Delsarte–Yudin and Cohn–Woo three-point bounds for 46 particles on the sphere S¹⁴ with the Coulomb repulsion 1/r

N = 46 classical particles lie on the unit sphere in ℝ¹⁵, and r is the chord between two. The energy E sums 1/r over all 1035 pairs, and E₀ is its minimum.

Bounds are rounded outwards (lower ones down, upper ones up). The percentages that pairs and triples leave or close come from the printed bounds.

With t = x·y = 1 − r²/2, a pair has f(t) = 1/(2 − 2t)^(1/2). The zonal polynomials of S¹⁴ are P₁ = t, P₂ = (15t² − 1)/14, P₃ = (17t³ − 3t)/14, P₄ = (323t⁴ − 102t² + 3)/224, … By the addition theorem, each structure factor S_k = 1 + (1/23) Σ_pairs P_k(t) is a sum of squares. For h = Σ c_k P_k,
E = 1058 c₀ − 23 h(1) + Σ_pairs (f − h) + 23 Σ_(k≥1) c_k S_k,
so E₀ ≥ 1058 c₀ − 23 h(1) if h ≤ f and c₁, c₂, … ≥ 0.

Where should h touch f? The uniform moments are ⟨t^j⟩ = 0, 1/15, 0, 1/85, … If S₁ to S_m vanished, a particle's 45 partners would have Σ t^j = 46⟨t^j⟩ − 1 = −1, 31/15, −1, −39/85, … up to j = m. Rule m, the Gauss or Radau quadrature for these sums, puts w partners at each root t of a polynomial. As f's derivatives are nonnegative, its Hermite interpolant there is an h ≤ f. Each has c_k ≥ 0, and proves E₀ ≥ 23 Σ w f. The last column is the rule's own 1 + Σ w P_(m+1)(t), which no real configuration can make negative. All entries are calculated from the unrounded t and w.
m | polynomial | t (w) | f(t) | lower bound | S_(m+1)
1 | 45t + 1 | −0.022 (45) | 0.6994 | 723.85 | −2.2
2 | (t + 1)(165t − 4) | −1 (2.04), 0.024 (42.96) | 0.5000, 0.7158 | 730.75 | −1.3
3 | 225t² + 105t − 8 | −8/15 (6.67), 1/15 (38.33) | 0.5710, 0.7319 | 732.873 | 1.4
At m = 4, the rule has a root outside (−1, 1). Rule 3 has S₅ = 1.3, S₆ = 0.82, S₇ = 0.96, S₈ = 1.0, S₉ = 1.0, and nothing negative up to k = 16, so by duality those degrees add nothing.

For an explicit h of degree 3, round the nodes to −0.5, −0.5, 0.1, 0.1 (doubled where h is tangent). Calculated unrounded and shown to 6 decimals, f's divided differences are
order 0: 0.57735, 0.57735, 0.745356, 0.745356
order 1: 0.19245, 0.28001, 0.414087
order 2: 0.145932, 0.223462
order 3: 0.129216
h = 0.57735 + 0.19245(t + 0.5) + 0.145932(t + 0.5)² + 0.129216(t + 0.5)²(t − 0.1)
= 0.706828 + 0.357765t + 0.262227t² + 0.129216t³
= 0.72431 + 0.380568 P₁ + 0.244745 P₂ + 0.106413 P₃.
Here f − h = (t + 0.5)²(t − 0.1)² f⁽⁴⁾(ξ)/24 ≥ 0, h(1) = 1.45604 and E₀ ≥ 732.83.

Could real particles follow rule 3? Call its shells A, B. The polynomials ℓ_a = Σ ℓ_ak P_k that are 1 on shell a and 0 on the others are 0.1111 − 1.6667 P₁, 0.8889 + 1.6667 P₁. Sums of their products would be uniform averages, so a pair in shell c, at t, would carry 46 Σ ℓ_ak ℓ_bk P_k(t)/n_k − ℓ_a(1)δ_bc − ℓ_b(1)δ_ac triangles with the other sides a and b, where n_k = 1, 15 counts harmonics. The table uses the unrounded t and ℓ.
ab on c | Gram determinant | count
AA on A | −0.157 | −0.864
AB on A | 0.465 | 6.531
BB on A | 0.702 | 31.802
AA on B | 0.465 | 1.136
AB on B | 0.702 | 5.531
BB on B | 0.987 | 31.802
The count is negative for AA on A. About one particle, each of its B partners would see others at azimuthal cosines −0.54 (×5.531), 0.063 (×31.802), so (from the unrounded values) their structure factors on S¹³ would start 0, 0, 0.17, 1.41, 1.25, 0.82.

For three distinct particles x, y, z let u = x·y, v = x·z, p = y·z − uv and q = (1 − u²)(1 − v²). The zonal polynomials of the azimuths about x become Q₀ = 1, Q₁ = p, Q₂ = (14p² − q)/13, Q₃ = (16p³ − 3pq)/13, Q₄ = (96p⁴ − 32p²q + q²)/65, Q₅ = (24p⁵ − 12p³q + pq²)/13, … Averaged over triples, M_k[i, j] = 44⟨u^i v^j Q_k⟩ + ⟨u^(i+j) (1 − u²)^k⟩ is positive semidefinite, by the same addition theorem, and the Gram determinant requires q ≥ p². A semidefinite program adds this up to total degree D, and interval arithmetic verifies its bound.
D | moments | nearest shells t (w) with w > 0.06, uncertified | lower bound | seconds
6 | 22 | −1 (0.1), −0.53 (6.5), 0.01 (9.4), 0.08 (29.1) | 732.929 | 0.1
8 | 40 | −0.63 (3.5), −0.29 (5.1), 0.07 (36.2), 0.44 (0.2) | 733.172 | 0.4
10 | 66 | −1 (0.1), −0.64 (3.5), −0.32 (1.9), −0.01 (25.5), 0.16 (14) | 733.251 | 0.6
12 | 101 | −1 (0.1), −0.61 (4.3), −8×10⁻⁵ (32.1), 0.21 (8.5) | 733.279 | 3.9
14 | 146 | −1 (0.1), −0.61 (4.4), 0 (32.2), 0.21 (8.4) | no gain | 6.1
16 | 203 | −1 (0.1), −0.61 (4.4), 0 (32.2), 0.21 (8.4) | no gain | 20

The best of 1000 numerical descents has, numerically, 6 kinds of site (16 + 12 + 8 + 4 + 4 + 2), with t from −0.805 to 0.311. Its verified energy gives 733.279 ≤ E₀ ≤ 733.398. Random positions average 753.26, so the correlation energy (the amount that the upper bound saves) is 19.86. Pairs alone leave 2.6% of the correlation energy. Triples close 10.7% of that at D = 6, 57.0% at D = 8, 72.0% at D = 10, 77.3% at D = 12, 77.3% at D = 14 and 77.3% at D = 16, leaving 0.60%.

At D = 8 the gain over pairs (uncertified) falls to 48% without M₀, 20% without M₁ and 54% without M₂. It stays above 95% without any one of q ≥ p², M₃ and M₄. At D = 12, S₁ to S₅ are 0, 0.0027, 0.00018, 1.7, 0.99 in the relaxed optimum (where 0 means under 10⁻⁴) and 4.0×10⁻⁹, 0.0061, 0.034, 1.6, 0.99 in the trial. On the trial, the certificate's slack comes from penalized triangles (45%), M₂ (29%), M₃ (13%), M₁ (9%) and smaller terms (4%). No pair's slack can exceed the gap, so interval bounds on it show that a ground state has every r ≥ 0.42.